Effective mass along ∇y from the ground state's density, in a rectangular lattice with plane group pg

In the infinite continuum, H = −∇² + (∇²√ρ)/√ρ has ground state √ρ, where

ρ = 1 + 0.2 C₁ − 0.2 C₂ + 0.4 C₃
C₁ = cos x
C₂ = sin x sin y
C₃ = cos x sin 2y

The coordinates are the phases of the reciprocal basis vectors, in which ∇² = ∂x² + 0.5∂y². For small k along ∇y the lowest band is φ|k|². Bound φ = m/m*, which is also a mean-field condensate's superfluid fraction at this density.

Bounds are rounded outwards (lower ones down, upper ones up). Percentages come from the printed numbers.

For periodic u, the state √ρ exp(iκ(y + u)) has energy κ²J, where J = ⟨ρ|∇(y + u)|²⟩ is a mean over the cell. The best u is exact to order κ², so φ = min J/0.5. Subdividing the cell proves 0.38 ≤ ρ ≤ 1.62, so φ ≥ 0.38. By Cauchy–Schwarz, any conserved current also gives a lower bound. A uniform one gives φ ≥ 1/⟨1/ρ⟩ ≥ 0.91, and straight streamlines (Leggett) the mean of each line's harmonic mean, φ ≥ 0.94. At fixed y, ρ averages to 1, so no u(y) improves on φ ≤ 1.

Any u has a residual r = ∇·ρ∇(y + u), and correcting it would lower J by exactly ⟨r (−∇·ρ∇)⁻¹ r⟩. Replacing ρ there by its extremes puts the minimum between J − R/0.38 and J − R/1.62, where R = ⟨r (−∇²)⁻¹ r⟩. These eleven waves are needed, with −∇²f = tf:

wave | t | mean square
f₁ = sin x cos y | 1.5 | 1/4
f₂ = cos x cos 2y | 3 | 1/4
f₃ = cos 2y | 2 | 1/2
f₄ = sin 2y | 2 | 1/2
f₅ = sin 2x sin y | 4.5 | 1/4
f₆ = sin 2x cos y | 4.5 | 1/4
f₇ = cos 2x cos 2y | 6 | 1/4
f₈ = cos 2x sin 2y | 6 | 1/4
f₉ = sin 4y | 8 | 1/2
f₁₀ = sin 2x sin 3y | 8.5 | 1/4
f₁₁ = cos 2x sin 4y | 12 | 1/4

∇y·∇C₁ = 0, ∇y·∇C₂ = 0.5 f₁ and ∇y·∇C₃ = f₂. So u = 0 has r = −0.1 f₁ + 0.4 f₂ and R = 0.1²×(1/4)/1.5 + 0.4²×(1/4)/3 ≈ 0.01500, giving 0.921 ≤ φ ≤ 0.982, which gains nothing from below. Next vary u in f₁ and f₂.

−∇·(C₁∇f₁) = (5/4) f₆
−∇·(C₂∇f₁) = (1/4) f₄ − (3/4) f₈
−∇·(C₃∇f₁) = (3/8) f₅ + (7/8) f₁₀
−∇·(C₁∇f₂) = f₃ + 2 f₇
−∇·(C₂∇f₂) = −(3/4) f₅ + (5/4) f₁₀
−∇·(C₃∇f₂) = f₉ + (3/2) f₁₁

With coefficients c₁ and c₂, J = 0.5 + 0.05 c₁ − 0.2 c₂ + 0.375 c₁² + 0.75 c₂². Near its minimum, u = −0.07 f₁ + 0.13 f₂ has J ≈ 0.48501 and
r = 0.005 f₁ + 0.01 f₂ − 0.026 f₃ − 0.0035 f₄ − 0.009 f₅ + 0.0175 f₆ − 0.052 f₇ + 0.0105 f₈ − 0.052 f₉ + 0.057 f₁₀ − 0.078 f₁₁.
Then R ≈ 0.000715 (its largest parts being 24% from f₉, 24% from f₃ and 18% from f₁₁), so 0.9662 ≤ φ ≤ 0.9692. The best u has the symmetry of ∇y·∇ρ, and all such waves up to a cutoff give:

symmetrized waves in u | J/0.5 ≤ | φ ≥ | φ ≤ | width/(1 − φ) | time
7 with t ≤ 3 | 0.9697 | 0.9666 | 0.9690 | 7.6% | 0.6 ms
18 with t ≤ 8.5 | 0.96876 | 0.96779 | 0.96853 | 2.3% | 0.5 ms
42 with t ≤ 18 | 0.968347 | 0.968250 | 0.968324 | 0.23% | 0.6 ms
94 with t ≤ 41.5 | 0.96830149 | 0.96830079 | 0.96830133 | 0.0017% | 0.8 ms

So 1.03273636 ≤ m*/m ≤ 1.03273695. Second order in ρ − 1 gives 1 − 0.01500/0.5, which is provably too high, by about 5.4% of 1 − φ. Along ∇x, φ lies in [0.9576, 0.9577], so that direction is heavier.

Changing the modulation gives:

ρ | second order | certified φ
1 + 0.1 C₁ − 0.1 C₂ + 0.2 C₃ | 0.9925 | [0.9924, 0.9925]
1 − 0.2 C₂ + 0.4 C₃ | 0.9700 | [0.9691, 0.9692]
1 + 0.2 C₁ + 0.4 C₃ | 0.9733 | [0.9719, 0.9720]
1 + 0.2 C₁ − 0.2 C₂ | 0.9967 | [0.9966, 0.9967]